An electron in a layer with a Coulomb-like wall potential and an electric field: hypervirial bounds

In effective atomic units, H = −½ d²/dz² − 0.5/z + 20z acts in the 1D continuum region 0 < z < 1, with ψ = 0 on both walls. The electric force is 20, towards the left wall. Use moments of the density to locate E, the lowest level, and its force on the wall at z = R = 1, meaning −∂E/∂R at fixed potential.

Bounds, including intermediate ones, are rounded outwards (lower ones down, upper ones up), and the e at which the search starts is rounded down. Gaps come from the printed numbers.

With z = x and e = 2E, u = ψ obeys −u″ + Qu = eu, where Q = −1/x + 40x. Let ∫u² dx = 1 and w = u′(1)². For g(0) = 0, the commutator with g∂ + ∂g gives ⟨Dg⟩ = g(1)w, where Dg = ½g‴ + 2(e − Q)g′ − Q′g. So
  g = x: w = 2e + ⟨1/x⟩ − 120⟨x⟩
  g = x²: w = 4e⟨x⟩ + 3 − 200⟨x²⟩
  g = x³: w = 6e⟨x²⟩ + 3 + 5⟨x⟩ − 280⟨x³⟩
  g = x⁴: w = 8e⟨x³⟩ + 12⟨x⟩ + 7⟨x²⟩ − 360⟨x⁴⟩
  g = x⁵: w = 10e⟨x⁴⟩ + 30⟨x²⟩ + 9⟨x³⟩ − 440⟨x⁵⟩
  g = x⁶: w = 12e⟨x⁵⟩ + 60⟨x³⟩ + 11⟨x⁴⟩ − 520⟨x⁶⟩
  g = x⁷: w = 14e⟨x⁶⟩ + 105⟨x⁴⟩ + 13⟨x⁵⟩ − 600⟨x⁷⟩
If Dg > 0 inside and g(1) ≤ 0, the two sides have opposite signs, so no level has that e. Dg is linear in e, so checking two energies excludes all between. The windows below are placed knowing the levels, from local-energy bounds.

The term 20z is at least 0. Removing the wall at z = 1 lowers every level, to the Coulomb level n = 1, so E ≥ −0.5²/(2·1²) = −0.1250. The search therefore starts at e = −1.

g = x − 5x² + 3x³ has g(1) = −1 and
  x·Dg = e(2x − 20x² + 18x³) + 1 − 6x − 105x² + 1000x³ − 840x⁴.
At e = −1 that is 1 − 8x − 85x² + 982x³ − 840x⁴, which stays above 0.24 on 0 < x < 1, coming closest near x = 0.10.
At e = 6 that is 1 + 6x − 225x² + 1108x³ − 840x⁴, which stays above 0.14 on 0 < x < 1, coming closest near x = 0.14.
This excludes −1 ≤ e ≤ 6.

g = 5x − 32x² + 51x³ − 27x⁴ has g(1) = −3 and
  x·Dg = e(10x − 128x² + 306x³ − 216x⁴) + 5 + 57x − 669x² + 6211x³ − 14280x⁴ + 9720x⁵.
At e = 6 that is 5 + 117x − 1437x² + 8047x³ − 15576x⁴ + 9720x⁵, which stays above 4.9 on 0 < x < 1, coming closest near x = 0.
At e = 18 that is 5 + 237x − 2973x² + 11719x³ − 18168x⁴ + 9720x⁵, which stays above 0.067 on 0 < x < 1, coming closest near x = 0.25.
This excludes 6 ≤ e ≤ 18.

g = 12x + 11x² − 313x³ + 795x⁴ − 786x⁵ + 281x⁶ has g(1) = 0 and
  x·Dg = e(24x + 44x² − 1878x³ + 6360x⁴ − 7860x⁵ + 3372x⁶) + 12 − 906x + 6535x² − 20215x³ + 97426x⁴ − 283109x⁵ + 345840x⁶ − 146120x⁷.
At e = 18 that is 12 − 474x + 7327x² − 54019x³ + 211906x⁴ − 424589x⁵ + 406536x⁶ − 146120x⁷, which stays above 0.61 on 0 < x < 1, coming closest near x = 0.07.
At e = 22 that is 12 − 378x + 7503x² − 61531x³ + 237346x⁴ − 456029x⁵ + 420024x⁶ − 146120x⁷, which stays above 0.22 on 0 < x < 1, coming closest near x = 0.27.
This excludes 18 ≤ e ≤ 22.

g = x − 48x² + 305x³ − 748x⁴ + 881x⁵ − 505x⁶ + 114x⁷ has g(1) = 0 and
  x·Dg = e(2x − 192x² + 1830x³ − 5984x⁴ + 8810x⁵ − 6060x⁶ + 1596x⁷) + 1 + 771x − 7571x² + 30794x³ − 107771x⁴ + 275695x⁵ − 386158x⁶ + 262600x⁷ − 68400x⁸.
At e = 33 that is 1 + 837x − 13907x² + 91184x³ − 305243x⁴ + 566425x⁵ − 586138x⁶ + 315268x⁷ − 68400x⁸, which stays above 0.76 on 0 < x < 1, coming closest near x = 0.21.
At e = 39 that is 1 + 849x − 15059x² + 102164x³ − 341147x⁴ + 619285x⁵ − 622498x⁶ + 324844x⁷ − 68400x⁸, which stays above 0.96 on 0 < x < 1, coming closest near x = 0.60.
This excludes 33 ≤ e ≤ 39.

Local-energy bounds show that the lowest level is the only one between e = 22 and 33, with the next Δ ≈ 31.8 higher. For each degree of g, linear programs extend chains of excluded windows inwards from those two values until the steps become small, each aimed part of the way to the known level and checked exactly. On what is left, any g with g(1) = 1 puts w between the extremes of Dg.
degree | new windows | e ≥ | e ≤ | gap/Δ | w ≥ | w ≤ | seconds
4 | 0 | 22 | 33 | 0.35 | 0 | 15 | 0.06
6 | 1 | 22 | 33 | 0.35 | 0 | 13 | 0.09
8 | 10 | 24.1 | 27.8 | 0.12 | 4.0 | 7.5 | 0.2
10 | 10 | 24.9 | 26.9 | 0.063 | 5.0 | 6.6 | 0.3
12 | 24 | 25.01 | 25.51 | 0.016 | 5.10 | 5.48 | 0.7
14 | 9 | 25.01 | 25.36 | 0.011 | 5.10 | 5.36 | 0.5
16 | 3 | 25.01 | 25.34 | 0.010 | 5.11 | 5.35 | 0.4
The best of these give 12.50 ≤ E ≤ 12.67, and the force w/(2R³) = w/2 lies between 2.55 and 2.68.

The eigenfunction has e ≈ 25.034, ⟨1/x⟩ ≈ 3.219, ⟨x⟩ ≈ 0.4014 and ⟨x²⟩ ≈ 0.1903 (uncertified), so the first relation reads w ≈ 50.068 + 3.219 − 48.168 ≈ 5.12.